N-representability conditions along a potential curve: starting from 5 electrons in 6 orbitals of Si₃⁺ as a chain with spacing 2.30 Å and an angle of 135°

We compare three geometries.
A. Si₃⁺, as a chain with spacing 2.30 Å and an angle of 135°.
B. Si₃⁺, as a chain with spacing 2.30 Å and an angle of 75°.
C. Si₃⁺, as a chain with spacing 2.30 Å and an angle of 65°.

We keep 5 electrons in 6 atom-centred combinations of ROHF/6-31G orbitals of the doublet, and freeze the other 36. They are 1 = s(Si3), 2 = sp(Si2→Si3), 3 = sp(Si3→Si2), 4 = p(Si1), 5 = p(Si2), 6 = p(Si3). At C, 2 = p(Si2→Si3), 4 = px(Si1), 5 = px(Si2) and 6 = px(Si3).

H = Σ h_pq E_pq + ½ Σ (pq|rs)(E_pq E_rs − δ_qr E_ps), where E_pq = a_p†a_q + b_p†b_q, and a and b annihilate up and down electrons. Our bounds are for this finite model, defined by these rounded integrals, with h_pq = h_qp, (pq|rs) = (qp|rs) = (rs|pq) and all others zero. Repulsion integrals under 3 were replaced by their mean field. All energies are in millihartree. H leaves out the nuclear repulsion and the frozen electrons' energy, which change with the geometry, so only the gaps can be compared between geometries. Each integral is given at A/B/C.
h11 = −1860/−1890/−1897, h22 = −1568/−1487/−1486, h33 = −1695/−1778/−1820, h44 = −965/−1165/−1231, h55 = −1372/−1359/−1356, h66 = −1619/−1663/−1685, h12 = −80/−87/−81, h13 = −178/−179/−177, h23 = −242/−257/−268, h45 = −55/−59/−57, h46 = 9/−27/−44, h56 = −55/−56/−55
(11|11) = 440/444/448, (11|22) = 218/208/205, (11|33) = 369/364/361, (11|44) = 113/160/175, (11|55) = 181/177/175, (11|66) = 377/376/376, (22|22) = 429/394/391, (22|33) = 287/274/276, (22|44) = 194/202/204, (22|55) = 351/344/344, (22|66) = 231/222/221, (33|33) = 422/424/433, (33|44) = 137/193/209, (33|55) = 226/227/230, (33|66) = 352/352/356, (44|44) = 381/382/385, (44|55) = 197/196/195, (44|66) = 118/169/186, (55|55) = 379/384/386, (55|66) = 197/196/195, (66|66) = 381/382/385
(12|12) = 8/8/8, (13|13) = 57/52/47, (16|16) = 77/76/75, (23|23) = 11/11/11, (25|25) = 34/26/25, (36|36) = 30/31/32
(11|12) = 21/21/21, (11|13) = −16/−21/−26, (11|23) = −13/−8/−6, (11|56) = −6/−5/−5, (22|12) = −21/−21/−22, (22|13) = 42/36/33, (22|23) = 17/13/13, (22|45) = −4/0/0, (33|12) = 8/6/5, (33|13) = 47/43/41, (33|23) = 11/17/20, (33|45) = −3/0/0, (33|56) = 3/3/4, (44|12) = −12/−3/0, (44|13) = 9/13/15, (44|23) = 10/18/18, (55|12) = −20/−20/−20, (55|13) = 31/30/28, (55|23) = 6/5/5, (66|12) = 10/11/10, (66|13) = 23/20/18, (66|23) = 0/3/6
(12|13) = −11/−11/−11, (13|23) = 14/12/11, (13|56) = 4/4/3, (15|16) = −5/−5/−5, (15|25) = −4/−3/−3, (16|25) = 8/6/5, (16|26) = 5/6/5, (16|35) = 4/3/3, (16|36) = 22/23/24, (23|56) = 3/3/3, (25|26) = 4/3/3, (25|36) = 10/8/7, (35|36) = 3/3/3

We want one set of conditions that bounds the energy E of the lowest doublet well at all three geometries. Which are needed where? The variational 2-RDM (two-electron reduced density matrix) lower bound, or bootstrap, is a semidefinite program. Its unknowns are the one- and two-body moments (expectation values), and it minimizes ⟨H⟩ under conditions that the true state meets. The moments that it finds, the minimizer, need not be those of any state. They can be taken real, and averaged over spin rotations and the changes of orbitals' signs that leave H unchanged. For an open shell, averaging over rotations makes the program smaller but the bound weaker. We start with the sum rules ⟨N⟩ = 5, ⟨E_pq N⟩ = 5⟨E_pq⟩ and ⟨S²⟩ = ¾, and with ⟨O†O⟩ ≥ 0 for every O that removes two electrons (the P condition), adds two (Q) or moves one (G). At each step we try further conditions, going on to larger ones, up to a limit, if none gains much. We shortlist them by their results, and from that list keep the cheapest that lowers the largest gap at least two thirds as much as the best.

For orbital 1, say, α1 = a1†a1, β1 = b1†b1, α1′ = 1 − α1, n1 = E11, m1 = 2 − n1, q1 = n1 − 1, S1 is its spin, and z1 and s1 project on zero and single occupation. Numbers are computed in floating point unless they are called proved. Proved bounds are rounded outwards. Unproved energies and gains can be off by 1 in their last digit, as we round them so that they add up. Working uses the printed numbers, an expectation value given without working uses the unrounded moments, and a 0 may be a small number rounded.

The upper bounds come from trial states. Their main configurations are given as the number of electrons in each orbital, with their weights rounded down.
At A, the lowest doublet eigenvector is at −6076.965, with 211010 35.7%, 220010 14.0%, 202010 12.2%, 211001 10.0%, 211100 9.0%, 220001 8.2%.
At B, the lowest doublet eigenvector is at −6206.937, with 211010 27.0%, 211001 14.7%, 202010 14.1%, 211100 13.2%, 220001 7.9%, 220010 7.1%.
At C, the lowest doublet eigenvector is at −6290.524, with 111011 13.5%, 111101 9.6%, 102011 8.9%, 201011 8.7%, 210011 7.5%, 210101 5.2%.

Step 1. P, Q and G leave gaps of 8.081, 11.319 and 13.973.

We look at A. We show a few of the moments, rounded, in units of 10⁻⁴. We mostly pick ones that differ a lot from the trial state's, or that a test below depends on.
moment | meaning | trial state | minimizer
q3 | excess electrons in sp(Si3→Si2) | −945 | −1146
S2·S3 | spin correlation of sp(Si2→Si3) and sp(Si3→Si2) | −4173 | −4240
S2·S5 | spin correlation of sp(Si2→Si3) and p(Si2) | 174 | 421
S3·S5 | spin correlation of sp(Si3→Si2) and p(Si2) | −191 | −446
S5·S6 | spin correlation of p(Si2) and p(Si3) | −1 | −295
E31 | an electron from s(Si3) to sp(Si3→Si2) | 6 | 160
E65 | an electron from p(Si2) to p(Si3) | 3448 | 3726
Against the trial state, the minimizer changes the terms of H that move no electrons by −2.85. Among the others, it saves most on moving an electron from s(Si3) to sp(Si3→Si2) (−5.43), then an electron from p(Si2) to p(Si3) (−3.48), then a pair from s(Si3) to sp(Si3→Si2) (−2.37).

To find the numbered tests, we scan thousands of simple inequalities at the minimizer, and pick a few that it breaks, favouring short ones with a large estimated gain.

(1) An odd number of electrons in s(Si3), sp(Si2→Si3) and sp(Si3→Si2) leaves a net spin. With Y = m1 − q2 − q3 − 1 and T = S1 − S2 − S3, Y + 2Tz is odd, so its square is at least 1, and averaging over rotations gives 3Y² + 4T² ≥ 3.
⟨Y²⟩ = ⟨3 − m1 + 2 q2 + 2 q3 + 2 z1 − s2 − s3 − 2 m1q2 − 2 m1q3 + 2 q2q3⟩ = 30000 − 770 + 2(971) + 2(−1146) + 2(252) − 5770 − 5706 − 2(102) − 2(99) + 2(−4157) = 9192
⟨T²⟩ = ⟨¾ s1 + ¾ s2 + ¾ s3 − 2 S1·S2 − 2 S1·S3 + 2 S2·S3⟩ = ¾(267) + ¾(5770) + ¾(5706) − 2(−5) − 2(28) + 2(−4240) ≈ 281
⟨3Y² + 4T² − 3⟩ = 3(9192) + 4(281) − 30000 = −1300, which is impossible. The trial state gives 374.

We look at B.
moment | meaning | trial state | minimizer
m1 | holes in s(Si3) | 389 | 2747
q2 | excess electrons in sp(Si2→Si3) | −338 | −1250
q3 | excess electrons in sp(Si3→Si2) | 392 | −302
S5·S6 | spin correlation of p(Si2) and p(Si3) | 0 | −1510
E31 | an electron from s(Si3) to sp(Si3→Si2) | 208 | 1404
Against the trial state, the minimizer changes the terms of H that move no electrons by +25.97. Among the others, it saves most on moving an electron from s(Si3) to sp(Si3→Si2) (−31.98), then an electron from s(Si3) to sp(Si2→Si3) (−20.09), then an electron from p(Si2) to p(Si3) (−15.97).

(2) An odd number of electrons in s(Si3), sp(Si2→Si3) and sp(Si3→Si2) leaves a net spin. With Y = m1 − q2 − q3 − 1 and T = S1 + S2 + S3, Y + 2Tz is odd, so 3Y² + 4T² ≥ 3.
⟨Y²⟩ = ⟨3 − m1 + 2 q2 + 2 q3 + 2 z1 − s2 − s3 − 2 m1q2 − 2 m1q3 + 2 q2q3⟩ = 30000 − 2747 + 2(−1250) + 2(−302) + 2(294) − 5810 − 5598 − 2(−197) − 2(575) + 2(−3477) = 5619
⟨T²⟩ = ⟨¾ s1 + ¾ s2 + ¾ s3 + 2 S1·S2 + 2 S1·S3 + 2 S2·S3⟩ = ¾(2158) + ¾(5810) + ¾(5598) + 2(−63) + 2(83) + 2(−3715) = 2784.5
⟨3Y² + 4T² − 3⟩ = 3(5619) + 4(2784.5) − 30000 = −2005, which is impossible. The trial state gives 71.

We look at C. The unit is now 10⁻³.
moment | meaning | trial state | minimizer
q1 | excess electrons in s(Si3) | 382 | 568
q6 | excess electrons in px(Si3) | −66 | −272
s1 | s(Si3) singly occupied | 608 | 386
S2·S3 | spin correlation of p(Si2→Si3) and sp(Si3→Si2) | −240 | −330
E32 | an electron from p(Si2→Si3) to sp(Si3→Si2) | 781 | 840
Against the trial state, the minimizer changes the terms of H that move no electrons by −40.66. Among the others, it saves most on moving an electron from p(Si2→Si3) to sp(Si3→Si2) (−30.79).

Erdahl's T2 condition is ⟨O†O + OO†⟩ ≥ 0 for any sum O of products of a creator followed by two annihilators. The three-body terms cancel.
(3) This tests the amplitude for moving an electron from p(Si2→Si3) to sp(Si3→Si2) with the T2 operators u = b3†a2a3, v = b2†a2a3 and w = b6†a2a6, writing (u,v) for ⟨u†v + vu†⟩.
(u,u) = ⟨α2α3β3′ + α2′α3′β3⟩ = ⟨½ s3 + ⅔ S2·S3⟩ = ½(551) + ⅔(−330) = 55.5
(v,v) = ⟨α2β2′α3 + α2′β2α3′⟩ = ⟨½ s2 + ⅔ S2·S3⟩ = ½(571) + ⅔(−330) = 65.5
(w,w) = ⟨α2α6β6′ + α2′α6′β6⟩ = ⟨½ s6 + ⅔ S2·S6⟩ = ½(582) + ⅔(−22) ≈ 276
(u,v) = ⟨b3†b2 − b3†b2α2 − b3†b2α3⟩ = ⟨−½ E32n3 + ½ E32m2⟩ = −½(405) + ½(531) = 63
(u,w) = ⟨−a3†b6†b3a6⟩ = ⟨⅔ S3·S6⟩ = ⅔(34) ≈ 22.7
(v,w) = ⟨−a3†b6†b2a6⟩ = ⟨−⅙ E32 − ⅙ E32q6 − ⅓ E62E36⟩ = −⅙(840) − ⅙(−241) − ⅓(−308) ≈ 2.8
For O = 12u − 11v − w, (O,O) = 144(55.5) + 121(65.5) + 276 − 264(63) − 24(22.7) + 22(2.8) ≈ −922, which is impossible. The trial state gives 1469. Mixing in 922/2391 ≈ 39% of the trial state would repair it, so alone it can close at most that much of the gap.

(4) X = q1 + q2 + q3, the electrons in s(Si3), p(Si2→Si3) and sp(Si3→Si2) less 3, takes integer values, so X² ≥ X.
⟨X⟩ = ⟨q1 + q2 + q3⟩ = 568 + (−201) + (−45) = 322
⟨X²⟩ = ⟨3 − s1 − s2 − s3 + 2 q1q2 + 2 q1q3 + 2 q2q3⟩ = 3000 − 386 − 571 − 551 + 2(−149) + 2(−133) + 2(−313) = 302
⟨½X(X − 1)⟩ = ½(302) − ½(322) = −10, which is impossible. The trial state gives 5.

T1 is like T2, but for products of three annihilators. Braces limit O to some orbitals. Three sets in braces give the orbitals for each of O's three factors. Doublet or quartet limits O to that spin. We can ask that a few orbitals have a positive reduced density matrix, with only the electron numbers and spins that the other orbitals can complete. Its higher moments are new unknowns, shared with any other condition on those orbitals.
A condition's cost is its number of Lagrange multipliers: one for an equation or inequality, and r(r + 1)/2 for each spin block with r rows, which makes 2034 for P, Q and G. Its gain is the rise in the bound when we add it and solve again.
To search for good orbitals for a type of condition, we estimate the gains of many choices at one geometry, solve with up to three of the most promising, and list the best at that geometry. Other candidates may just take the orbitals of a numbered test. In all we solve with 18 conditions, and list 11.
condition | cost | gain at A | gain at B | gain at C | largest gap
(3) alone | 1 | 0.154 | 0.291 | 0.168 | 13.805
quartet T1 on {1,2,3,6} | 10 | 0.499 | 0.781 | 1.203 | 12.770
T1 on {1}{2,3}{2,3} | 11 | 0.438 | 1.587 | 1.633 | 12.340
(2) for every choice of orbitals | 20 | 0.303 | 0.781 | 1.203 | 12.770
(4) for every choice of orbitals | 20 | 0.000 | 0.019 | 0.115 | 13.858
T1 on {1,2,3} | 37 | 0.698 | 1.871 | 2.232 | 11.741
quartet T2 on {1,2,3} | 45 | 0.546 | 1.158 | 1.250 | 12.723
quartet T1 on {1,2,3,5,6} | 55 | 1.171 | 1.702 | 1.824 | 12.149
(1) for every choice of orbitals | 60 | 0.369 | 1.227 | 0.866 | 13.107
T2 on {2,3,6}†{2}{3,6} | 99 | 0.246 | 0.294 | 0.169 | 13.804
density matrix of {1,2,3} | 104 | 2.555 | 3.980 | 3.835 | 10.138
We keep the density matrix of {1,2,3}, and the gaps become 5.526, 7.339 and 10.138.

Step 2. The largest gap is at C. The unit is now 10⁻⁴.
moment | meaning | trial state | minimizer
q1 | excess electrons in s(Si3) | 3821 | 5485
q6 | excess electrons in px(Si3) | −656 | −2570
s1 | s(Si3) singly occupied | 6076 | 4140
E32 | an electron from p(Si2→Si3) to sp(Si3→Si2) | 7806 | 8340
E61² | a pair from s(Si3) to px(Si3) | −241 | −1294

T2′ extends T2 by letting each of its two squares add its own single annihilators, on any of the same orbitals, to O.
We solve with 30 conditions, and list 11.
condition | cost | gain at A | gain at B | gain at C | largest gap
quartet T2 on {4,5,6} | 45 | 0.032 | 0.028 | 0.126 | 10.012
quartet T1 on {1,2,3,5,6} | 55 | 0.534 | 0.436 | 0.317 | 9.821
quartet T2 on {1,4,5,6}†{1,6}{4,6} | 78 | 0.008 | 0.111 | 0.173 | 9.965
T2′ on {1,2} | 81 | 0.000 | 0.000 | 0.000 | 10.138
density matrix of {1,5,6} | 104 | 0.410 | 0.720 | 0.910 | 9.228
T1 on {1,2}{3,6}{1,2,6} | 115 | 0.576 | 0.083 | 0.045 | 10.093
quartet T2 on {1,5,6}†{1,5,6}{4,5,6} | 171 | 0.143 | 0.325 | 0.556 | 9.582
T2 on {4,5,6}†{1}{4,5,6} | 216 | 0.120 | 0.512 | 0.621 | 9.517
T1 on {1,4,5,6} | 220 | 0.335 | 0.224 | 0.618 | 9.520
T1 on {1,2,3}{1,2,3}{4,5,6} | 423 | 1.827 | 2.039 | 2.326 | 7.812
T2′ on {1,5,6} | 606 | 0.163 | 0.502 | 0.596 | 9.542
We keep T1 on {1,2,3}{1,2,3}{4,5,6}, and the gaps become 3.699, 5.300 and 7.812.

Step 3. The largest gap is at C.
moment | meaning | trial state | minimizer
q1 | excess electrons in s(Si3) | 3821 | 5560
q6 | excess electrons in px(Si3) | −656 | −2573
s1 | s(Si3) singly occupied | 6076 | 4112
E32 | an electron from p(Si2→Si3) to sp(Si3→Si2) | 7806 | 8347
E61² | a pair from s(Si3) to px(Si3) | −241 | −1197

We solve with 25 conditions, and list 12.
condition | cost | gain at A | gain at B | gain at C | largest gap
quartet T2 on {4,5,6} | 45 | 0.000 | 0.031 | 0.112 | 7.700
density matrices of {1,4,6} and {4,5,6} | 208 | 0.305 | 0.508 | 0.738 | 7.074
quartet T1 | 210 | 0.125 | 0.199 | 0.244 | 7.568
T2′ on {1,5,6} | 606 | 0.020 | 0.118 | 0.121 | 7.691
T2′ on {4,5,6} | 606 | 0.003 | 0.175 | 0.174 | 7.638
T1 on {1,4,5}{1,4,6}{2,4,5,6} | 650 | 0.313 | 0.365 | 0.445 | 7.367
T1 on {1,2,3,5,6} | 875 | 1.328 | 1.018 | 0.598 | 7.214
T1 on {4,5,6}{1,4,5,6}{1,2,3,5,6} | 1411 | 0.439 | 0.881 | 1.188 | 6.624
T2′ on {1,4,5,6}†{1,5}{1,4,6} | 1588 | 0.000 | 0.293 | 0.570 | 7.242
density matrices of {1,3,5,6} and {1,4,5,6} | 1692 | 1.486 | 2.348 | 2.673 | 5.139
all of T1 | 2695 | 1.768 | 1.964 | 2.033 | 5.779
T2′ on {1,2,4,5,6}†{1,4,5}{1,4,6} | 3705 | 0.021 | 0.522 | 1.014 | 6.798
We keep the density matrices of {1,3,5,6} and {1,4,5,6}, and the gaps become 2.213, 2.952 and 5.139.

Step 4. The largest gap is at C.
moment | meaning | trial state | minimizer
q1 | excess electrons in s(Si3) | 3821 | 5530
q6 | excess electrons in px(Si3) | −656 | −2513
s1 | s(Si3) singly occupied | 6076 | 4192
E32 | an electron from p(Si2→Si3) to sp(Si3→Si2) | 7806 | 8335
E61² | a pair from s(Si3) to px(Si3) | −241 | −989

We solve with 10 conditions, and list 7.
condition | cost | gain at A | gain at B | gain at C | largest gap
quartet T1 | 210 | 0.076 | 0.127 | 0.078 | 5.061
density matrices of {1,2,4}, {1,2,5}, {1,2,6} and {1,3,4} | 416 | 0.074 | 0.000 | 0.000 | 5.139
density matrix of {1,2,3,6} | 846 | 1.188 | 1.794 | 2.511 | 2.628
T1 on {3,6}{1,2,3,5}{1,2,4,5,6} | 1264 | 0.240 | 0.384 | 0.407 | 4.732
all of T1 | 2695 | 0.726 | 0.880 | 0.885 | 4.254
quartet T2 | 4095 | 0.514 | 0.626 | 0.691 | 4.448
T2′ on {1,2,3,4,6}†{1,2,3,4}{1,2,3,4,6} | 9790 | 0.447 | 0.851 | 1.250 | 3.889
We keep the density matrix of {1,2,3,6}, and the gaps become 1.025, 1.158 and 2.628.

Step 5. The largest gap is at C.
moment | meaning | trial state | minimizer
q1 | excess electrons in s(Si3) | 3821 | 4862
q6 | excess electrons in px(Si3) | −656 | −1762
s1 | s(Si3) singly occupied | 6076 | 4961
E32 | an electron from p(Si2→Si3) to sp(Si3→Si2) | 7806 | 8109
E61² | a pair from s(Si3) to px(Si3) | −241 | −633

We solve with 7 conditions, and list 5.
condition | cost | gain at A | gain at B | gain at C | largest gap
quartet T1 | 210 | 0.082 | 0.091 | 0.000 | 2.628
quartet T2 on {2,3,4,5,6} | 1275 | 0.040 | 0.001 | 0.054 | 2.574
quartet T2 on {1,2,4,5,6}†{1,3,4,5,6}{2,3,4,5,6} | 2850 | 0.011 | 0.023 | 0.173 | 2.455
quartet T2 | 4095 | 0.195 | 0.145 | 0.225 | 2.403
T2′ on {1,2,3,5,6} | 10455 | 0.736 | 0.709 | 1.227 | 1.401
We keep T2′ on {1,2,3,5,6}, and the gaps become 0.289, 0.449 and 1.401.

The non-parallelity error, the largest gap less the smallest, has gone from 5.892 to 1.112. For comparison, P, Q and G would leave 2.531, 4.055 and 6.195 with all of T1 at a cost of 2695, or 0.254, 0.350 and 0.798 with all of T2′ at a cost of 30201.

For the member of the multiplet with Sz = S, which S₊ annihilates, instead of the average over rotations, P, Q and G alone would cost 5772 and leave an energy gap of 3.760 at A, 4.494 at B and 6.424 at C.

For the conditions that we kept, the Lagrange multipliers write H as a constant plus terms with nonnegative expectation values (a sum-of-squares certificate, too long to print). Rounding them and the trial states, checking in exact arithmetic and rounding the result outwards proves −6077.254 ≤ E(A) ≤ −6076.964, −6207.387 ≤ E(B) ≤ −6206.937 and −6291.926 ≤ E(C) ≤ −6290.524.
Evaluating the certificate in the trial state shows where the remaining gap at C is, rounded so as to add up: 0.086 in P, 0.005 in Q, 0.292 in G, 0.002 in the density matrix of {1,2,3}, 0.038 in T1 on {1,2,3}{1,2,3}{4,5,6}, 0.388 in the density matrices of {1,3,5,6} and {1,4,5,6}, 0.153 in the density matrix of {1,2,3,6} and 0.437 in T2′ on {1,2,3,5,6}.